Inner projections for two particles on a 3-sphere, with Lorentzian repulsion

Two spin-½ fermions on the surface of a 3-sphere in ℝ⁴ have H = −½(∇₁² + ∇₂²) + V, with V = 8/(0.25 + r²) along the chord r, for unit radius. E is the lowest level of symmetry ¹Fᵉ, whose states are functions of r times (ζ₁z₂ − ζ₂z₁)(ζ₁² − ζ₂²), with ζ = x + iy.

Bounds are rounded outwards (lower ones down, upper ones up). Gaps come from the printed numbers.

Write the state as f(r) times the free state with orbital momenta 1 and 3. On f, H = 9 + K + V, and means ⟨…⟩ have the weight r⁶(4 − r²)^(5/2) on [0, 2]. Here Krᵏ = ¼k(k + 12) rᵏ − k(k + 5) rᵏ⁻², so Kr² = −14 + 7r² and Kr³ = −24r + (45/4)r³. Its levels are 0, 7, 16, … ⟨Krᵏ⟩ = 0 and ⟨r⟩ = μ = (65536/15015)/π ≈ 1.389328 give ⟨r²⟩ = 2, ⟨r³⟩ = (32/15)μ, ⟨r⁴⟩ = 9/2, ⟨r⁵⟩ = (256/51)μ, ⟨r⁶⟩ = 11, ⟨r⁷⟩ = (4096/323)μ and ⟨r⁸⟩ = 143/5.

Schwarz's inequality gives V ≥ |g⟩⟨g|/⟨g²/V⟩ for any g. Choosing g = (K − ε)f makes this weaker repulsion solvable: it lifts as many of K's levels above ε as the quadratic form G = ⟨fg⟩ + ⟨g²/V⟩ has negative directions. Try f = 1, with Kf = 0 and 1/V = (0.25 + r²)/8:
⟨(0.25 + r²)f²⟩ = ⟨1/4 + r²⟩ = 1/4 + 2 = 9/4.
So G = (9/32)ε² − ε, negative from 0 to 3.556. Hence E − 9 ≥ 3.555.

At ε = 3.742, one level must be lifted:
f = 1 + 1.2r² − 0.25r³
g = −20.542 + 6r + 3.9096r² − 1.877r³
⟨fg⟩ ≈ ⟨−20.542 + 6r − 20.7408r² + 10.4585r³ + 3.19152r⁴ − 3.2298r⁵ + 0.46925r⁶⟩ ≈ −25.6903
⟨g²/V⟩ ≈ ⟨13.18668 − 7.70325r + 48.85228r² − 26.93707r³ − 15.80397r⁴ + 15.04509r⁵ − 0.7947807r⁶ − 1.83458r⁷ + 0.4403911r⁸⟩ ≈ 25.6855.
G ≈ −0.0048 < 0, so E − 9 ≥ 3.742. Bazley's projection on 1, 2, 4, 8 and 16 of K's eigenfunctions gives 3.555, 3.732, 3.74304, 3.7433230 and 3.743324297.

Building f from the first n of 1, r², r³, …, with Rayleigh–Ritz in the same, encloses E − 9. Gaps are relative to V's shift of this level, about 3.74.
n | lower | upper | gap | time
2 | 3.732 | 3.749 | 0.45% | 10 ms
3 | 3.74271 | 3.74349 | 0.021% | 10 ms
4 | 3.743295 | 3.743330 | 0.00094% | 20 ms
6 | 3.743324226 | 3.743324308 | 2.2×10⁻⁶% | 20 ms
So, with Bazley's lower bound, 12.743324297 ≤ E ≤ 12.743324308.